A waveguide of width 2 with four bulges

x | 0 | 6 | 12 | 14 | 15 | 16 | 20 | 22 | 28 | 31 | 33 | 34
ceiling | 2 | 4 | 1 | 1 | 3 | 1 | 1 | 3 | 4 | 1 | 3 | 2
floor | 0 | 0 | 0 | 0 | 0 | 0 | 0 | 0 | 0 | 0 | 0 | 0

Two hard walls run straight between these heights, and level beyond them. Bound the eigenvalues λₙ of −∇² below the continuum.

Bounds are rounded outwards (lower ones down, upper ones up), and all levels with the potential V are rounded down. Gaps and percentages come from the printed numbers, and those over 300% keep two significant digits.

The continuum's edge is π²/4 = 2.467401. A cross-section of width w costs at least V = π²/w², so the lowest level of −f″ + Vf is a lower bound. Trial states f(x) times the local transverse ground state instead see W = V + (π²(a² + ab + b²)/3 + (a − b)²/4)/w², where a and b are the floor's and ceiling's slopes. So every level of −f″ + Wf is an upper bound (Born–Huang).

x | w | a, b | Ww²
0 to 6 | 2 to 4 | 0, 1/3 | 28π²/27 + 1/36 = 10.26
6 to 12 | 4 to 1 | 0, −1/2 | 13π²/12 + 1/16 = 10.75
12 to 14 | 1 | 0, 0 | π² = 9.870
14 to 15 | 1 to 3 | 0, 2 | 7π²/3 + 1 = 24.03
15 to 16 | 3 to 1 | 0, −2 | 7π²/3 + 1 = 24.03
16 to 20 | 1 | 0, 0 | π² = 9.870
20 to 22 | 1 to 3 | 0, 1 | 4π²/3 + 1/4 = 13.41
22 to 28 | 3 to 4 | 0, 1/6 | 109π²/108 + 1/144 = 9.968
28 to 31 | 4 to 1 | 0, −1 | 4π²/3 + 1/4 = 13.41
31 to 33 | 1 to 3 | 0, 1 | 4π²/3 + 1/4 = 13.41
33 to 34 | 3 to 2 | 0, −1 | 4π²/3 + 1/4 = 13.41

At the energy edge − κ², the solution that decays on the left starts with f′/f = κ. By Sturm, a level lies lower exactly if f has a node or ends with f′/f < −κ. In unit steps, integrate with each step's least V at κ = 1.3, and with its largest W at κ = 1.2. The integration carries unrounded values.

to x | w there | least V | f′/f | largest W | f′/f
1 | 7/3 | 1.813 | 1.050 | 2.566 | 1.237
2 | 8/3 | 1.388 | 0.831 | 1.885 | 0.969
3 | 3 | 1.097 | 0.639 | 1.443 | 0.720
4 | 10/3 | 0.888 | 0.462 | 1.140 | 0.489
5 | 11/3 | 0.734 | 0.284 | 0.924 | 0.253
6 | 4 | 0.617 | 0.088 | 0.763 | −0.029
7 | 7/2 | 0.617 | −0.075 | 0.878 | −0.192
8 | 3 | 0.806 | −0.050 | 1.195 | −0.040
9 | 5/2 | 1.097 | 0.250 | 1.721 | 0.545
10 | 2 | 1.579 | 0.742 | 2.689 | 1.212
11 | 3/2 | 2.467 | 1.248 | 4.780 | 1.919
12 | 1 | 4.386 | 1.882 | 10.755 | 3.116
13 | 1 | 9.870 | 3.012 | 9.870 | 2.974
14 | 1 | 9.870 | 3.015 | 9.870 | 2.974
15 | 3 | 1.097 | 0.886 | 24.029 | 4.8
16 | 1 | 1.097 | 0.652 | 24.029 | 4.8
17 | 1 | 9.870 | 3.006 | 9.870 | 2.977
18 | 1 | 9.870 | 3.015 | 9.870 | 2.974
19 | 1 | 9.870 | 3.015 | 9.870 | 2.974
20 | 1 | 9.870 | 3.015 | 9.870 | 2.974
21 | 2 | 2.467 | 1.379 | 13.409 | 3.518
22 | 3 | 1.097 | 0.742 | 3.352 | 1.583
23 | 19/6 | 0.984 | 0.552 | 1.108 | 0.653
24 | 10/3 | 0.888 | 0.430 | 0.994 | 0.373
25 | 7/2 | 0.806 | 0.321 | 0.897 | 0.170
26 | 11/3 | 0.734 | 0.209 | 0.814 | −0.051
27 | 23/6 | 0.672 | 0.082 | 0.741 | −0.389
28 | 4 | 0.617 | −0.081 | 0.678 | −1.408
29 | 3 | 0.617 | −0.274 | 1.490 | node
30 | 2 | 1.097 | 0.020 | 3.352 | –
31 | 1 | 2.467 | 1.125 | 13.409 | –
32 | 2 | 2.467 | 1.286 | 13.409 | –
33 | 3 | 1.097 | 0.728 | 3.352 | –
34 | 2 | 1.097 | 0.613 | 3.352 | –

The first ends above −1.3 with no node, so no level is below 0.7774. The second has a node, so λ₁ ≤ 1.028. These and finer steps give these levels, where with V only the first is a bound:

step | levels with V | with W
1 | 0.8280, 0.8567, 1.189, 1.325, 1.644, 1.763, 1.789, 2.250, 2.271, 2.4564 | 0.9942, 1.100, 1.526, 1.691, 2.255, 2.291
1/4 | 0.8711, 0.9141, 1.268, 1.420, 1.798, 1.914, 2.064, 2.4037 | 0.9400, 1.010, 1.413, 1.559, 2.074, 2.085
1/32 | 0.8850, 0.9337, 1.294, 1.450, 1.845, 1.954, 2.173, 2.4398 | 0.9262, 0.9869, 1.386, 1.524, 2.023, 2.041

Cutting off a lead 1.5 widths down with a Robin wall of coefficient κ leaves a tail that costs at least its threshold minus κ². So λₙ is at least the smaller of that and the cut region's n-th level, which finite elements bound by Lehmann–Goerisch. The same functions, with tails that decay at the rate κ, give upper bounds. Binding is the edge minus the upper bound.

n | κ | lower | upper | binding/edge | gap/binding
1 | 1.245 | 0.915588 | 0.915589 | 62.9% | 6.4×10⁻⁵%
2 | 1.223 | 0.970761 | 0.970762 | 60.7% | 6.7×10⁻⁵%
3 | 1.05 | 1.36261 | 1.36262 | 44.8% | 0.00091%
4 | 0.9801 | 1.50648 | 1.50649 | 38.9% | 0.0010%
5 | 0.7019 | 1.97461 | 1.97463 | 20.0% | 0.0041%
6 | 0.6794 | 2.00565 | 2.00566 | 18.7% | 0.0022%
7 | 0.2791 | 2.38940 | 2.38944 | 3.16% | 0.051%
8 | 0.06479 | 2.463195 | 2.463200 | 0.17% | 0.12%

Neumann cuts at x = 0 and 34 leave level 9 at or above 2.685, so exactly eight levels lie below the edge. Of the binding energies of the first eight, in steps of 1/32, V gives 102%, 102%, 106%, 106%, 126%, 111%, 380% and 660%, and W gives 99%, 99%, 98%, 98%, 90%, 92%, nothing and nothing.